NH₆¹²⁺ as a centred hexagon, lowest π state: a lower bound from the local energy of a combination of Slater functions

An electron moves around these fixed nuclei, with positions (x, y, z) in bohr:
  1: charge 7 at (0, 0, 0)
  2: charge 1 at (0.5, 0, 0)
  3: charge 1 at (0.25, 0.433, 0)
  4: charge 1 at (−0.25, 0.433, 0)
  5: charge 1 at (−0.5, 0, 0)
  6: charge 1 at (−0.25, −0.433, 0)
  7: charge 1 at (0.25, −0.433, 0)
E is the lowest level that is odd in z. In atomic units, without the constant repulsion between the nuclei, H = −∇²/2 + V, where V is the sum over the nuclei of −(charge)/(distance from the nucleus). The lowest such state is χ = z times a positive function, as it has no nodes beyond those that its symmetry forces. Since ∇²χ = 0, ∇²(χf) = χΔf, where Δf = ∇²f + 2∇χ·∇f/χ.
A variational calculation with many Gaussians gives E ≈ −14.794 (computed). The task is to prove a lower bound without a basis set.

Terms that are alike share a coefficient, and are written as sums:
  Σ is over all the nuclei
  Σ_A is over nucleus 1
  Σ_B is over nuclei 2, 3, 4, 5, 6 and 7
  Σ_K is over the pairs (1, 2), (1, 3), (1, 4), (1, 5), (1, 6) and (1, 7), 0.50 apart
  Σ_L is over the pairs (2, 3), (2, 7), (3, 4), (4, 5), (5, 6) and (6, 7), 0.50 apart
Inside a sum, a is the electron's distance from the first nucleus and b from the second. So |∇a| = 1 and Δa = 4/a, and c = ∇a·∇b is the cosine of the angle between the directions to the two nuclei. Also r² = x² + y² + z².

For a positive function P, which may have cusps but no kink across a surface, the local energy of φ = χP is
  W = Hφ/φ = V − ΔP/(2P).
For any state ψ of this symmetry, integration by parts gives ⟨ψ|H − W|ψ⟩ = ∫|∇ψ − ψ∇φ/φ|²/2 ≥ 0, so E ≥ inf W (Barta's inequality). If P is a linear combination of fixed functions, W ≥ a given bound is one linear constraint on the coefficients for each point, so the best bound comes from linear programs, and needs no integrals. Only a few constraints are active. Adding a multiple of f to P changes W at the rate ((V − W)f − Δf/2)/P. The sum of these rates, weighted by the active constraints' Lagrange multipliers, is the rate at which the best bound starts to change, so it gives the coefficient's sign. The exception is an f that outgrows P far away, as a negative coefficient would then make P negative. Limits are for ε → 0⁺. Where W diverges, the constraint is that its leading coefficient is not negative, and the rates are those of that coefficient. The rates use the printed coefficients. Multipliers and optimized values are only computed. The multipliers add up to 1, apart from those where W diverges, and negligible ones are left out. “Proved” means that P > 0 and W ≥ the bound were verified for all configurations by interval arithmetic on boxes, with 1/r as a coordinate far away, and with each pole bounded through its coefficient. Proved bounds are rounded down, and the gaps and their percentages come from the bounds and E as printed.

Far away, W tends to −k²/2 if P falls off as exp(−kr), so the bound can only approach E if k ≤ √(−2E) ≈ 5.44. Start with equal orbitals on all the nuclei, P = Σ(exp(−5.2a)). At a nucleus, W has a pole with coefficient 10.4/P minus the charge. For one nucleus of each kind:
  nucleus 1: P ≈ 1.446, coefficient 0.192
  nucleus 2: P ≈ 1.250, coefficient 7.320
No pole is negative, and E ≥ −27.6 is proved, which leaves a gap of 13 to the computed E. W is lowest at (0.08, 0.05, 0), 0.094 from nucleus 1, which is constraint (1).

Each new term comes from a scan of simple ones, with exponents and constants sized from the variational calculation. Every candidate in turn is added, with all the coefficients roughly optimized, and is set aside if that fails or makes them very large. One of the rest is picked by how close its bound comes to the computed E, with a penalty for a long formula. The other candidates shown are sampled afterwards, favouring those that gain, but leaving out any that beat it or nearly tie. Pairs of the candidates shown are tried too, though some may be skipped. A pair is kept only if it looks clearly better than those tried that include the term picked and have no tiny coefficient. The search also tries dropping a term that it added earlier. These tries are reported only when they are adopted.

Round 1. About 70 candidates are tried for a term βf, including these:
  f = Σ_L(ab exp(−2.6a − 2.6b)), Δf = Σ_L((4a/b + 4b/a − 5.2a(3 + c) − 5.2b(3 + c) + 2c + 13.52ab(1 + c)) exp(−2.6a − 2.6b)). It outgrows P far away, so β ≥ 0.
  f = Σ_K(exp(−4.16a − 1.04b)), Δf = Σ_K((−16.64/a − 4.16/b + 1.0816(17 + 8c)) exp(−4.16a − 1.04b)).
  f = Σ_K((a − b) exp(−5.2a)), Δf = Σ_K((4/a − 20.8(a − b)/a − 4/b + 10.4(c − 1) + 27.04(a − b)) exp(−5.2a)).
  f = Σ_B(exp(−5.2a)), Δf = Σ_B((27.04 − 20.8/a) exp(−5.2a)).
With all the coefficients optimized again:
  f | rate at (1) | best β | bound
  Σ_L(ab exp(−2.6a − 2.6b)) | −5.2 | no gain (meaning under about 1% of what is left to gain)
  Σ_K(exp(−4.16a − 1.04b)) | 54 | 12 | −15.6
  Σ_K((a − b) exp(−5.2a)) | −96 | −2.0 | −18.4
  Σ_B(exp(−5.2a)) | −22 | −0.94 | −16.3
Keep Σ_K(exp(−4.16a − 1.04b)), so that P = Σ(exp(−5.2a)) + β Σ_K(exp(−4.16a − 1.04b)).
With β = 10, E ≥ −15.59 is proved, which leaves a gap of 0.80.
At the optimum, the active constraint is:
  (1) (0.36, 0.2, 0.48), 0.54 from nuclei 2 and 3: multiplier 1

Round 2. About 60 candidates are tried for a term γf, including these:
  f = Σ_K(exp(−5.2a)/(0.5 + b)), Δf = Σ_K((−20.8/(a(0.5 + b)) + 27.04/(0.5 + b) − 4/(b(0.5 + b)²) + 10.4c/(0.5 + b)² + 2/(0.5 + b)³) exp(−5.2a)).
  f = Σ_L(exp(−2.6a − 5.2b) + exp(−5.2a − 2.6b)), Δf = Σ_L((−10.4/a − 20.8/b + 6.76(5 + 4c)) exp(−2.6a − 5.2b) + (−20.8/a − 10.4/b + 6.76(5 + 4c)) exp(−5.2a − 2.6b)).
  f = Σ_A(exp(−5.2a)), Δf = Σ_A((27.04 − 20.8/a) exp(−5.2a)).
  f = Σ_A(exp(−5.2a)/(1 + a)), Δf = Σ_A((−20.8/(a(1 + a)) + 27.04/(1 + a) − 4/(a(1 + a)²) + 10.4/(1 + a)² + 2/(1 + a)³) exp(−5.2a)).
With all the coefficients optimized again:
  f | rate at (1) | best γ | bound
  Σ_K(exp(−5.2a)/(0.5 + b)) | −0.18 | −3.3 | −15.05
  Σ_L(exp(−2.6a − 5.2b) + exp(−5.2a − 2.6b)) | −0.093 | −0.34 | −15.54
  Σ_A(exp(−5.2a)) | −0.013 | −53 | −15.35
  Σ_A(exp(−5.2a)/(1 + a)) | −0.025 | −14 | −15.33
Keep Σ_K(exp(−5.2a)/(0.5 + b)), so that P = Σ(exp(−5.2a)) + β Σ_K(exp(−4.16a − 1.04b)) + γ Σ_K(exp(−5.2a)/(0.5 + b)).
With γ = −3.2 and β = 13.9, E ≥ −15.06 is proved, which leaves a gap of 0.27.
At the optimum, the active constraints are:
  (1) (0, 0.37, 0.4), 0.48 from nuclei 3 and 4: multiplier 0.81
  (2) (0, 0.36, 0), 0.26 from nuclei 3 and 4: multiplier 0.19
  (3) (ε, 0, 0), on nucleus 1: the coefficient of 1/ε in W, multiplier 0.2

Round 3. So far k = 5.2. Try other values in P = Σ(exp(−ka)) + β Σ_K(exp(−0.8ka − 0.2kb)) + γ Σ_K(exp(−ka)/(0.5 + b)), optimizing the coefficients for each:
  k = 3.9: −15.493
  k = 4.3: −15.561
  k = 4.7: −15.450
  k = 5.1: −15.139
  k = 5.2: −15.051
  k = 5.4: −15.416
So k stays at 5.2.

Round 4. About 60 candidates are tried for a term δf, including these:
  f = Σ_L(exp(−7.5a − 7.5b)), Δf = Σ_L((−30/a − 30/b + 112.5(1 + c)) exp(−7.5a − 7.5b)).
  f = Σ_A(a exp(−10a)), Δf = Σ_A((4/a − 60 + 100a) exp(−10a)).
  f = Σ_K((a + b) exp(−2.6a − 2.6b)), Δf = Σ_K((4/a − 10.4(a + b)/a + 4/b − 10.4(a + b)/b − 10.4(1 + c) + 13.52(1 + c)(a + b)) exp(−2.6a − 2.6b)). It outgrows P far away, so δ ≥ 0.
  f = Σ_B(a² exp(−10a)), Δf = Σ_B((10 − 80a + 100a²) exp(−10a)).
With all the coefficients optimized again:
  f | rates at (1), (2), (3) | weighted sum | best δ | bound
  Σ_L(exp(−7.5a − 7.5b)) | −0.0092, 0.20, −0.00073 | 0.030 | no gain
  Σ_A(a exp(−10a)) | −0.0057, 0.00020, −0.063 | −0.017 | −61 | −14.967
  Σ_K((a + b) exp(−2.6a − 2.6b)) | 0.106, −0.319, −0.149 | −0.0046 | no gain
  Σ_B(a² exp(−10a)) | 0.0025, 0.010, −0.0022 | 0.0035 | 4.6 | −15.046
Keep Σ_A(a exp(−10a)), so that P = Σ(exp(−5.2a)) + β Σ_K(exp(−4.16a − 1.04b)) + γ Σ_K(exp(−5.2a)/(0.5 + b)) + δ Σ_A(a exp(−10a)).
With δ = −60, γ = −2.6 and β = 16.5, E ≥ −14.97 is proved, which leaves a gap of 0.18.
At the optimum, the active constraints are:
  (1) (0, 0.49, 0.54), 0.60 from nuclei 3 and 4: multiplier 0.9
  (2) (0, 0, 0.27), 0.27 from nucleus 1: multiplier 0.1

Round 5. About 60 candidates are tried for a term ηf, including these:
  f = Σ_A(exp(−5.2a)).
  f = Σ_K(b² exp(−5.2a)), Δf = Σ_K((10 − 20.8b²/a + 27.04b² − 20.8bc) exp(−5.2a)). It outgrows P far away, so η ≥ 0.
  f = Σ_K(exp(−2.6a − 2.6b)/(a + b)), Δf = Σ_K((−10.4/(a(a + b)) − 10.4/(b(a + b)) + 13.52(1 + c)/(a + b) − 4/(a(a + b)²) − 4/(b(a + b)²) + 10.4(1 + c)/(a + b)² + 4(1 + c)/(a + b)³) exp(−2.6a − 2.6b)).
  f = Σ_K((b − a) exp(−5.2b)), Δf = Σ_K((−4/a + 4/b − 20.8(b − a)/b + 10.4(c − 1) + 27.04(b − a)) exp(−5.2b)).
The rates are left out, because not all their weighted sums are reliable.
With all the coefficients optimized again:
  f | best η | bound
  Σ_A(exp(−5.2a)) | −7.1 | −14.906
  Σ_K(b² exp(−5.2a)) | no gain
  Σ_K(exp(−2.6a − 2.6b)/(a + b)) | 0.35 | −14.915
  Σ_K((b − a) exp(−5.2b)) | 0.98 | −14.849
Keep Σ_K((b − a) exp(−5.2b)), so that P = Σ(exp(−5.2a)) + β Σ_K(exp(−4.16a − 1.04b)) + γ Σ_K(exp(−5.2a)/(0.5 + b)) + δ Σ_A(a exp(−10a)) + η Σ_K((b − a) exp(−5.2b)).
With η = 0.98, δ = −13, γ = −3.3 and β = 13.29, E ≥ −14.851 is proved, which leaves a gap of 0.057.

In all, P = Σ(exp(−5.2a)) + 13.29 Σ_K(exp(−4.16a − 1.04b)) − 3.3 Σ_K(exp(−5.2a)/(0.5 + b)) − 13 Σ_A(a exp(−10a)) + 0.98 Σ_K((b − a) exp(−5.2b))
gives E ≥ −14.851. The gap is 0.39% of the binding energy, −E.